The total spin of the ground state of a Heisenberg magnet on a graph of six sites and eight bonds

Site i has spin sᵢ and spin vector Sᵢ (ħ = 1). How large can the total spin of a ground state be, and how much does a larger spin cost?
  (a) H = S₁·S₂ + S₂·S₃ + S₂·S₄ + S₃·S₄ + S₃·S₅ + S₃·S₆ + S₄·S₅ + S₄·S₆, with all spins 1/2
  (b) H = 3S₁·S₂ + 3S₂·S₃ + 3S₂·S₄ − S₃·S₄ + 3S₃·S₅ + 3S₃·S₆ + 3S₄·S₅ + 3S₄·S₆, with all spins 1/2

Bounds are rounded outwards (lower ones down, upper ones up). Percentages come from the rounded numbers as printed.

(a) First take a + 2b − c − d, where a = (1,2)(3,5)(4,6), b = (1,2)(3,6)(4,5), c = (1,5)(2,3)(4,6), d = (1,6)(2,4)(3,5) are products of singlets (↑↓ − ↓↑)/√2. Between two of them, Sᵢ·Sⱼ is −3/4 or 3/4 times the overlap if their bonds link i to j in an odd or even number of steps, and otherwise 0. So
  ⟨a|H|a⟩ = (3/4)(−1 − 1 − 1) = −9/4
  ⟨a|b⟩ = 1/2, ⟨a|H|b⟩ = (3/8)(−1 + 1 − 1 − 1 − 1 − 1) = −3/2
  ⟨a|c⟩ = −1/2, ⟨a|H|c⟩ = (−3/8)(−1 − 1 − 1 − 1) = 3/2
  ⟨a|d⟩ = −1/2, ⟨a|H|d⟩ = (−3/8)(−1 − 1 − 1 − 1) = 3/2
  ⟨b|H|b⟩ = (3/4)(−1 − 1 − 1) = −9/4
  ⟨b|c⟩ = −1/4, ⟨b|H|c⟩ = (−3/16)(−1 − 1 − 1 + 1 − 1 − 1 − 1 − 1) = 9/8
  ⟨b|d⟩ = −1/4, ⟨b|H|d⟩ = (−3/16)(−1 − 1 − 1 + 1 − 1 − 1 − 1 − 1) = 9/8
  ⟨c|H|c⟩ = (3/4)(−1 − 1) = −3/2
  ⟨c|d⟩ = 1/4, ⟨c|H|d⟩ = (3/16)(−1 − 1 − 1 + 1 − 1 − 1 − 1 − 1) = −9/8
  ⟨d|H|d⟩ = (3/4)(−1 − 1) = −3/2
and ⟨H⟩ = [−9/4 + 4·(−3/2) − 2·(3/2) − 2·(3/2) + 4·(−9/4) − 4·(9/8) − 4·(9/8) − 3/2 + 2·(−9/8) − 3/2]/[1 + 4·(1/2) − 2·(−1/2) − 2·(−1/2) + 4 − 4·(−1/4) − 4·(−1/4) + 1 + 2·(1/4) + 1] = −25/9 ≤ −2.7777.

Over all pairs of a group with total spin S, Σ Sᵢ·Sⱼ = [S(S+1) − Σ sᵢ(sᵢ+1)]/2. Two groups of sites whose spins add up to p and q have, at total spin S, a scalar product of at least [S(S+1) − p(p+1) − q(q+1)]/2. When a block's field μ equals one of its allowed values of S, S(S+1)/2 − μS is least there. A multiplet of spin 1 or more has a member with Σᵢ Sᵢᶻ ≥ 1. On it, write H as the sum of the left sides in
  S₁·S₂ − (S₁ + S₂)ᶻ ≥ (2 − 2·(3/4))/2 − 1 = −3/4
  (S₃ + S₄)·(S₅ + S₆) − (S₃ + S₄ + S₅ + S₆)ᶻ ≥ (2 − 2·2)/2 − 1 = −2
  S₂·S₃ + S₂·S₄ + S₃·S₄ ≥ (3/4 − 3·(3/4))/2 = −3/4
  Σᵢ Sᵢᶻ ≥ 1
The shared terms add up: −1 + 1 = 0 for S₁ᶻ, S₂ᶻ, S₃ᶻ, S₄ᶻ, S₅ᶻ, S₆ᶻ. So its energy is at least −5/2 = −2.5.

Every ground state therefore has spin 0, and reaching spin 1 costs at least −5/2 + 25/9 = 5/18 ≥ 0.2777. Numerically (uncertified) the two energies are −2.781 and −2.217, so that is 49% of the true cost.

(b) First take a + 2b − c − d, where a = (1,2)(3,5)(4,6), b = (1,2)(3,6)(4,5), c = (1,5)(2,3)(4,6), d = (1,6)(2,4)(3,5). So
  ⟨a|H|a⟩ = (3/4)(−3 − 3 − 3) = −27/4
  ⟨a|b⟩ = 1/2, ⟨a|H|b⟩ = (3/8)(−3 − 1 − 3 − 3 − 3 − 3) = −6
  ⟨a|c⟩ = −1/2, ⟨a|H|c⟩ = (−3/8)(−3 − 3 − 3 − 3) = 9/2
  ⟨a|d⟩ = −1/2, ⟨a|H|d⟩ = (−3/8)(−3 − 3 − 3 − 3) = 9/2
  ⟨b|H|b⟩ = (3/4)(−3 − 3 − 3) = −27/4
  ⟨b|c⟩ = −1/4, ⟨b|H|c⟩ = (−3/16)(−3 − 3 − 3 − 1 − 3 − 3 − 3 − 3) = 33/8
  ⟨b|d⟩ = −1/4, ⟨b|H|d⟩ = (−3/16)(−3 − 3 − 3 − 1 − 3 − 3 − 3 − 3) = 33/8
  ⟨c|H|c⟩ = (3/4)(−3 − 3) = −9/2
  ⟨c|d⟩ = 1/4, ⟨c|H|d⟩ = (3/16)(−3 − 3 − 3 − 1 − 3 − 3 − 3 − 3) = −33/8
  ⟨d|H|d⟩ = (3/4)(−3 − 3) = −9/2
and ⟨H⟩ = [−27/4 + 4·(−6) − 2·(9/2) − 2·(9/2) + 4·(−27/4) − 4·(33/8) − 4·(33/8) − 9/2 + 2·(−33/8) − 9/2]/[1 + 4·(1/2) − 2·(−1/2) − 2·(−1/2) + 4 − 4·(−1/4) − 4·(−1/4) + 1 + 2·(1/4) + 1] = −28/3 ≤ −9.3333.

If the spins of two groups of sites add up to p ≥ q, the scalar product of their spin vectors is at least −q(p + 1). A multiplet of spin 1 or more has a member with Σᵢ Sᵢᶻ ≥ 1. On it, write H as the sum of the left sides in
  −S₃·S₄ ≥ −1/4
  (3/2)[S₁·S₂ − (S₁ + S₂)ᶻ] ≥ (3/2)[(2 − 2·(3/4))/2 − 1] = −9/8
  (3/2)S₂·(S₁ + S₃ + S₄) ≥ −(3/2)·(1/2)·(5/2) = −15/8
  (3/2)[(S₃ + S₄)·(S₅ + S₆) − (S₃ + S₄ + S₅ + S₆)ᶻ] ≥ (3/2)[(2 − 2·2)/2 − 1] = −3
  (3/2)(S₃ + S₄)·(S₂ + S₅ + S₆) ≥ −(3/2)·1·(5/2) = −15/4
  (3/2)Σᵢ Sᵢᶻ ≥ 3/2
Here 3/2 + 3/2 = 3 for S₁·S₂, S₂·S₃, S₂·S₄, S₃·S₅, S₃·S₆, S₄·S₅, S₄·S₆; −3/2 + 3/2 = 0 for S₁ᶻ, S₂ᶻ, S₃ᶻ, S₄ᶻ, S₅ᶻ, S₆ᶻ. So its energy is at least −17/2 = −8.5.

Every ground state therefore has spin 0, and reaching spin 1 costs at least −17/2 + 28/3 = 5/6 ≥ 0.8333. Numerically the two energies are −9.342 and −7.650, so that is 49% of the true cost.